Using the spin of an open shell in a 2-RDM bound: 5 electrons in 5 orbitals of the radical [CH]1CON1 with its C1–N bond stretched to 1.80 Å

The radical C₂H₄NO (SMILES [CH]1CON1, with its heavy atoms numbered from the left), with its C1–N bond stretched from 1.41 to 1.80 Å. Bond lengths in Å: N–H8 1.02. We keep 5 electrons in 5 atom-centred combinations of ROHF/cc-pVDZ orbitals of the doublet, and freeze the other 26. They are 1 = sp(C1→N), 2 = sp(N→C1), 3 = sp(N→H8), 4 = s(H8), 5 = sp(C1).

H = Σ h_pq E_pq + ½ Σ (pq|rs)(E_pq E_rs − δ_qr E_ps), where E_pq = a_p†a_q + b_p†b_q, and a and b annihilate up and down electrons. Our bounds are for this finite model, defined by these rounded integrals, with h_pq = h_qp, (pq|rs) = (qp|rs) = (rs|pq) and all others zero. Repulsion integrals under 3 were replaced by their mean field. All energies are in millihartree.
h11 = −1933, h22 = −2447, h33 = −2603, h44 = −1825, h55 = −1667, h12 = −228, h13 = −43, h14 = −33, h15 = −76, h23 = −175, h24 = −60, h25 = 12, h34 = −460, h35 = −32, h45 = −6
(11|11) = 698, (11|22) = 404, (11|33) = 323, (11|44) = 244, (11|55) = 530, (22|22) = 810, (22|33) = 720, (22|44) = 401, (22|55) = 296, (33|33) = 964, (33|44) = 534, (33|55) = 253, (44|44) = 781, (44|55) = 207, (55|55) = 581
(12|12) = 12, (15|15) = 41, (23|23) = 71, (24|24) = 7, (34|34) = 19
(11|12) = 7, (11|13) = −4, (11|14) = −5, (11|15) = 3, (11|23) = 24, (11|24) = 14, (11|25) = 5, (11|45) = 3, (22|13) = 5, (22|23) = 35, (22|24) = 19, (22|25) = −5, (22|34) = −15, (22|35) = −3, (33|12) = −17, (33|13) = 8, (33|14) = −4, (33|15) = 7, (33|23) = 16, (33|24) = 7, (33|25) = −9, (33|34) = 9, (33|35) = −6, (33|45) = −3, (44|13) = 6, (44|14) = −9, (44|15) = 12, (44|23) = 11, (44|24) = −14, (44|25) = −4, (44|34) = 38, (44|45) = −13, (55|12) = −9, (55|13) = −4, (55|15) = 4, (55|23) = 13, (55|24) = 10, (55|25) = 9
(12|23) = 7, (13|15) = 3, (13|23) = −5, (15|23) = 5, (15|25) = −3, (23|25) = 3, (23|34) = 5, (24|34) = −3

How cheaply can we narrow the window on the energy E of the lowest doublet, and how much comes from its spin alone? The variational 2-RDM (two-electron reduced density matrix) lower bound, or bootstrap, is a semidefinite program. Its unknowns are the one- and two-body moments (expectation values), and it minimizes ⟨H⟩ under conditions that the true state meets. The moments that it finds, the minimizer, need not be those of any state. They can be taken real, and averaged over spin rotations. For an open shell, averaging over rotations makes the program smaller but the bound weaker. We start with the sum rules ⟨N⟩ = 5, ⟨E_pq N⟩ = 5⟨E_pq⟩ and ⟨S²⟩ = ¾, and with ⟨O†O⟩ ≥ 0 for every O that removes two electrons (the P condition), adds two (Q) or moves one (G). Our plan from the start is to take the state with Sz = S in place of the average over rotations. In the first step we compare that with some cheap conditions, and then we set a target for the gap. At each later step we try further conditions, going on to larger ones, up to a limit, if none gains much. We shortlist them by their results, and from that list keep the cheapest that meets the target, or else the cheapest that gains at least nine tenths as much as the best.

For orbital 1, say, α1 = a1†a1, β1 = b1†b1, α1′ = 1 − α1, n1 = E11, q1 = n1 − 1, and S1 is its spin. A configuration lists the number of electrons in each orbital. The upper bound comes from a trial state, here the lowest doublet eigenvector, at −7759.835. Its main configurations, with their weights rounded down, are 11111 34.5%, 11201 21.5%, 02111 14.1%, 02201 7.0%, 11021 6.4%, 20111 5.3%. Numbers are computed in floating point unless they are called proved. Proved bounds are rounded outwards. Unproved energies and gains can be off by 1 in their last digit, as we round them so that they add up. Working uses the printed numbers, an expectation value given without working uses the unrounded moments, and a 0 may be a small number rounded.

Step 1. P, Q and G give −7764.205, which leaves a gap of 4.370. We show a few of the moments, rounded, in units of 10⁻⁴. We mostly pick ones that differ a lot from the trial state's, or that a test below depends on.
moment | meaning | trial state | minimizer
S1·S2 | spin correlation of sp(C1→N) and sp(N→C1) | −4679 | −4753
S1·S5 | spin correlation of sp(C1→N) and sp(C1) | 320 | 618
S2·S3 | spin correlation of sp(N→C1) and sp(N→H8) | 131 | 172
S2·S5 | spin correlation of sp(N→C1) and sp(C1) | −341 | −535
S4·S5 | spin correlation of s(H8) and sp(C1) | 21 | −23
E53 | an electron from sp(N→H8) to sp(C1) | 522 | 651
E32² | a pair from sp(N→C1) to sp(N→H8) | −67 | −135
Against the trial state, the minimizer changes the terms of H that move no electrons by −7.67. Among the others, it saves most on moving an electron from sp(N→H8) to sp(C1) (−1.13), then a pair from sp(N→C1) to sp(N→H8) (−0.48).

In this step we search separately for inequalities that involve the total spin, and reserve up to two numbered tests for them, even if other kinds of test promise more. To find the other numbered tests, we scan thousands of simple inequalities and equations at the minimizer, and pick a few that it breaks, favouring short ones with a large estimated gain.

(1) Let T = S1 + S2, the spin of sp(C1→N) and sp(N→C1), and R = S − T. They must couple to spin ½, so T·S = ½(S² + T² − R²) is 0 if T² = 0, and otherwise has these ranges: T² = ¾, −¼ to ¾; T² = 2, −½ to 1. So T² − T·S ≥ 0.
⟨T·R⟩ = ⟨S1·S3 + S1·S4 + S1·S5 + S2·S3 + S2·S4 + S2·S5⟩ = −169 + 157 + 618 + 172 + (−172) + (−535) = 71
With T·S = T² + T·R, ⟨T² − T·S⟩ = ⟨−T·R⟩ = −71, which is impossible. The trial state gives 43. Mixing in 71/114 ≈ 62% of the trial state would repair it, so alone it can close at most that much of the gap.

Erdahl's T2 condition is ⟨O†O + OO†⟩ ≥ 0 for any sum O of products of a creator followed by two annihilators. The three-body terms cancel.
(2) This tests the amplitude for moving two electrons from sp(C1→N) to sp(N→C1) and sp(C1) with the T2 operators u = b2†a1a2, v = b1†a2a5 and w = b5†a1a5, writing (u,v) for ⟨u†v + vu†⟩.
(u,u) = ⟨α1α2β2′ + α1′α2′β2⟩ = ⟨β2 + α1α2 − α1β2 − α2β2⟩ = 5758 + 80 − 3248 − 2541 = 49
(v,v) = ⟨β1′α2α5 + β1α2′α5′⟩ = ⟨β1 − β1α2 − β1α5 + α2α5⟩ = 4306 − 3248 − 1887 + 2671 = 1842
(w,w) = ⟨α1α5β5′ + α1′α5′β5⟩ = ⟨β5 + α1α5 − α1β5 − α5β5⟩ = 4955 + 2299 − 1887 − 65 = 5302
(u,v) = ⟨a5†b2†b1a1⟩ = 325
(u,w) = ⟨−a2†b5†b2a5⟩ = −357
(v,w) = ⟨−a2†b5†b1a1⟩ = −325
For O = 19u − 3v + w, (O,O) = 361(49) + 9(1842) + 5302 − 114(325) + 38(−357) − 6(−325) = −9097, which is impossible. The trial state gives 7256. So alone it can close at most 9097/16353 ≈ 56% of the gap.

T1 is like T2, but for products of three annihilators. T2′ extends T2 by letting each of its two squares add its own single annihilators, on any of the same orbitals, to O. Braces limit O to some orbitals. Three sets in braces give the orbitals for each of O's three factors.
A condition's cost is its number of Lagrange multipliers: one for an equation or inequality, and r(r + 1)/2 for each spin block with r rows, which makes 1000 for P, Q and G. Its least eigenvalue is that of its matrix at the current minimizer, in the moments' units, with a row for each distinct product of operators. Its gain is the rise in the bound when we add it and solve again.
Instead of averaging over rotations, we can take the member |ψ⟩ of the multiplet with Sz = S. Its up and down moments are then separate unknowns, the sum rules say that N↑ − 3, N↓ − 2 and S₊ = Σ a_p†b_p annihilate it, and each block has one change in Sz instead of one spin.
To search for good orbitals for a type of condition, we estimate the gains of many choices, solve with up to three of the most promising, and list the best. Other candidates may just take the orbitals of a numbered test. In all we solve with 14 conditions, and list 8.
condition | cost | least eigenvalue | gain
(1) alone | 1 | – | 0.109
(2) alone | 1 | – | 0.277
(1) for every choice of orbitals | 10 | – | 0.109
T1 on {1,2,5} | 37 | −134 | 1.554
T2′ on {1,2} | 81 | 11 | 0.000
T2 on {1,2,5}†{1,5}{2,5} | 276 | −172 | 1.401
T2 on {1,2,5} | 423 | −175 | 1.436
P, Q and G for Sz = S | 2795 | – | 2.781
Taking Sz = S gains most in this table, but we put a low cap on the others' cost. Adding all of T1 instead would gain 3.819 at a cost of 875. As planned, we take Sz = S from now on, and the gap falls to 1.589. We set a target of 0.3.

Step 2.
moment | meaning | trial state | minimizer
α1 − β1 | spin density of sp(C1→N) | 536 | 573
α2 − β2 | spin density of sp(N→C1) | −307 | −340
S2·S3 | spin correlation of sp(N→C1) and sp(N→H8) | 131 | 192
S3·S4 | spin correlation of sp(N→H8) and s(H8) | −4128 | −4156
E53 | an electron from sp(N→H8) to sp(C1) | 522 | 547

The negative eigenvalues of the whole T1 matrix, over spin orbitals, add up to −304 in those units, with most weight on products of the orbitals 234 (12%), 134 (11%), 123 (9%) and 124 (6%). Those of T2 add up to −1524, led by 2†34 (4%), 2†13 (4%), 3†34 (4%) and 1†24 (4%).

(3) In a doublet, the spins of sp(C1→N) and sp(N→C1) are correlated equally along every axis, since 3 S1z S2z − S1·S2 has spin 2, which can't couple ½ to ½.
⟨3 S1z S2z − S1·S2⟩ = ⟨½ α1α2 − ½ β1α2 − ½ α1β2 + a1†b2†b1a2 + ½ β1β2⟩ = ½(184.1) − ½(2999.3) − ½(3458.6) + 3135.1 + ½(1.4) = −1.1, which is impossible.

(4) This tests the amplitude for moving an electron from sp(C1→N) to sp(N→H8) with the T2 operators u = b3†a3a4, v = b1†a3a4 and w = b1†a1a4.
(u,u) = ⟨α3β3′α4 + α3′β3α4′⟩ = ⟨β3 − α3β3 + α3α4 − β3α4⟩ = 6128 − 3351 + 8 − 2781 = 4
(v,v) = ⟨β1′α3α4 + β1α3′α4′⟩ = ⟨β1 − β1α3 − β1α4 + α3α4⟩ = 4035 − 2621 − 1418 + 8 = 4
(w,w) = ⟨α1β1′α4 + α1′β1α4′⟩ = ⟨β1 − α1β1 + α1α4 − β1α4⟩ = 4035 − 1126 + 1758 − 1418 = 3249
(u,v) = ⟨b3†b1 − b3†b1α3 − b3†b1α4⟩ = 44 − 42 − (−3) = 5
(u,w) = ⟨−a1†b3†b1a3⟩ = −124
(v,w) = ⟨−a3†a1β1 + a3†a1α4⟩ = −20 + 62 = 42
For O = 20u − 14v + w, (O,O) = 400(4) + 196(4) + 3249 − 560(5) + 40(−124) − 28(42) = −3303, which is impossible. The trial state gives 2351. So alone it can close at most 3303/5654 ≈ 58% of the gap.

We can ask that a few orbitals have a positive reduced density matrix, with only the electron numbers and spins that the other orbitals can complete. Its higher moments are new unknowns, shared with any other condition on those orbitals. Spin-resolved P, Q and G count only the part of O|ψ⟩ whose spin equals its Sz = M ≥ 0. With O′ = [S₊, O] and O″ = [S₊, O′], its squared norm is ⟨O†O⟩ − ⟨O′†O′⟩/(2M + 2) + ⟨O″†O″⟩/(2(2M + 2)(2M + 3)). The quadrupole sum rules say that all two-body operators of spin 2 have zero expectation in a doublet.
We solve with 13 conditions, and list 10.
condition | cost | least eigenvalue | gain
(4) alone | 1 | – | 0.035
quadrupole sum rules | 55 | – | 0.076
T1 on {2,3,4} | 92 | −12 | 0.146
T1 on {1,4}{2,3}{2,3} | 116 | −14 | 0.246
density matrix of {1,3,4} | 205 | – | 0.482
density matrix of {2,3,4} | 205 | – | 0.557
spin-resolved Q | 380 | −1.1 | 0.007
spin-resolved P | 380 | −1.2 | 0.011
T2 on {1,2,3}†{4}{1,3} | 384 | −8.2 | 0.158
spin-resolved G | 1600 | −5.9 | 0.078
We keep the density matrix of {2,3,4}, and the gap falls to 1.032.

Step 3.
moment | meaning | trial state | minimizer
α1 − β1 | spin density of sp(C1→N) | 536 | 562
α2 − β2 | spin density of sp(N→C1) | −307 | −326
S1·S4 | spin correlation of sp(C1→N) and s(H8) | 122 | 141
S2·S3 | spin correlation of sp(N→C1) and sp(N→H8) | 131 | 149
E53 | an electron from sp(N→H8) to sp(C1) | 522 | 571

The negative eigenvalues of T1 add up to −220, led by 234 (11%), 134 (10%), 123 (8%) and 124 (5%). Those of T2 add up to −1048, led by 1†34 (4%), 2†34 (4%), 1†12 (4%) and 1†24 (3%).

(5) In a doublet, the spins of sp(C1→N) and sp(C1) are correlated equally along every axis, since S1·S5 − 3 S1z S5z has spin 2, which can't couple ½ to ½.
⟨S1·S5 − 3 S1z S5z⟩ = ⟨−½ α1α5 + ½ β1α5 + ½ α1β5 − a1†b5†b1a5 − ½ β1β5⟩ = −½(4416) + ½(3945) + ½(32) − (−221) − ½(7) = −2, which is impossible.

We solve with 12 conditions, and list 8.
condition | cost | least eigenvalue | gain
density matrix of {1,2} | 26 | – | 0.000
quadrupole sum rules | 55 | – | 0.067
T1 on {1,3,5} | 92 | −1.7 | 0.018
T2 on {3,4,5}†{1,2}{1,2} | 252 | −6.2 | 0.017
T1 on {1,4}{2,3}{1,2,3} | 362 | −9.1 | 0.230
spin-resolved Q | 380 | −5.7 | 0.034
spin-resolved P | 380 | −1.5 | 0.015
spin-resolved G | 1600 | −7.1 | 0.083
The last addition has raised the gain of spin-resolved Q from 0.007 to 0.034. We keep T1 on {1,4}{2,3}{1,2,3}, and the gap falls to 0.802.

Step 4. The unit is now 10⁻⁵.
moment | meaning | trial state | minimizer
q2q3 | excess electrons in sp(N→C1) times excess electrons in sp(N→H8) | 2 | −280
q2q4 | excess electrons in sp(N→C1) times excess electrons in s(H8) | −256 | −16
α1 − β1 | spin density of sp(C1→N) | 5356 | 5568
α2 − β2 | spin density of sp(N→C1) | −3071 | −3202
E53 | an electron from sp(N→H8) to sp(C1) | 5223 | 5574
Against the trial state, the minimizer changes the terms of H that move no electrons by −1.36. Among the others, it saves most on moving an electron from sp(N→H8) to sp(C1) (−0.30), then a pair from sp(N→C1) to sp(N→H8) (−0.18).

The negative eigenvalues of T1 add up to −1900, led by 234 (9%), 134 (8%), 123 (8%) and 113 (6%). Those of T2 add up to −8606, led by 1†24 (3%), 2†13 (3%), 2†34 (3%) and 1†12 (3%).

(6) In a doublet, the spins of sp(N→H8) and s(H8) are correlated equally along every axis, since S3·S4 − 3 S3z S4z has spin 2, which can't couple ½ to ½.
⟨S3·S4 − 3 S3z S4z⟩ = ⟨−½ α3α4 + ½ β3α4 + ½ α3β4 − a3†b4†b3a4 − ½ β3β4⟩ = −½(109) + ½(27755) + ½(27485) − 27547 − ½(65) = −14, which is impossible.

We solve with 10 conditions, and list 8.
condition | cost | least eigenvalue | gain
quadrupole sum rules | 55 | – | 0.072
T1 on {1,4,5} | 92 | −22 | 0.010
density matrix of {1,2,3} | 205 | – | 0.248
T2 on {1,2,5}†{3,4}{3,4} | 252 | −18 | 0.001
T1 on {3,4}{3,4}{1,2,4,5} | 318 | −69 | 0.096
spin-resolved P | 380 | −22 | 0.013
spin-resolved Q | 380 | −40 | 0.022
spin-resolved G | 1600 | −29 | 0.057
We keep the density matrix of {1,2,3}, and the gap falls to 0.554.

Step 5. The unit is now 10⁻⁴.
moment | meaning | trial state | minimizer
α1 − β1 | spin density of sp(C1→N) | 536 | 560
α4 − β4 | spin density of s(H8) | 37 | 59
S3·S5 | spin correlation of sp(N→H8) and sp(C1) | −27 | −45
S4·S5 | spin correlation of s(H8) and sp(C1) | 21 | 36
E53 | an electron from sp(N→H8) to sp(C1) | 522 | 558

The negative eigenvalues of T1 add up to −178, led by 234 (9%), 123 (7%), 134 (7%) and 455 (5%). Those of T2 add up to −794, led by 4†34 (3%), 3†34 (3%), 1†34 (3%) and 1†24 (3%).

We solve with 20 conditions, and list 12. From a long list like this one we also drop some at random, but never the best of all.
condition | cost | least eigenvalue | gain
quadrupole sum rules | 55 | – | 0.094
density matrix of {1,3,5} | 205 | – | 0.058
T1 on {3,4}{3,4}{1,2,4,5} | 318 | −6.0 | 0.076
spin-resolved P | 380 | −0.86 | 0.010
spin-resolved Q | 380 | −3.2 | 0.019
T1 on {1,3,4,5} | 620 | −8.7 | 0.083
T1 on {1,2,3,5} | 620 | −3.6 | 0.080
density matrices of {1,2,4}, {1,3,5}, {1,4,5} and {3,4,5} | 820 | – | 0.101
T2′ on {1,3,4,5}†{3,4}{3,4} | 832 | −2.4 | 0.002
spin-resolved G | 1600 | −3.1 | 0.050
T1 on {2,4}{1,2,3,5}{1,3,4,5} | 1812 | −14 | 0.387
T2′ on {1,2,3,4}†{4}{2,3,5} | 2318 | −3.9 | 0.032
The last addition has raised the gain of the quadrupole sum rules from 0.072 to 0.094. We keep T1 on {2,4}{1,2,3,5}{1,3,4,5}, and the gap falls to 0.167.

That meets the target. All three spin-resolved conditions and the quadrupole sum rules, in place of our additions, would leave 1.429. Leaving out each addition in turn would lose 0.031, 0.000, 0.066 and 0.387. So T1 on {1,4}{2,3}{1,2,3}, the costliest that the target can spare, could now be dropped, which would save 362 and leave a gap of 0.167. For comparison, P, Q and G for Sz = S would leave 0.130 with all of T1 at a cost of 2660, or 0.009 with all of T2′ at a cost of 36960.

For the conditions that we kept, the Lagrange multipliers write H as a constant plus terms with nonnegative expectation values (a sum-of-squares certificate, too long to print). Rounding them and the trial state, checking in exact arithmetic and rounding the result outwards proves −7760.003 ≤ E ≤ −7759.835.
Evaluating the certificate in the trial state shows where the remaining gap is, rounded so as to add up: 0.009 in P, 0.008 in Q, 0.081 in G, 0.005 in the density matrix of {2,3,4}, 0.018 in the density matrix of {1,2,3} and 0.046 in T1 on {2,4}{1,2,3,5}{1,3,4,5}. The other condition has under 0.001.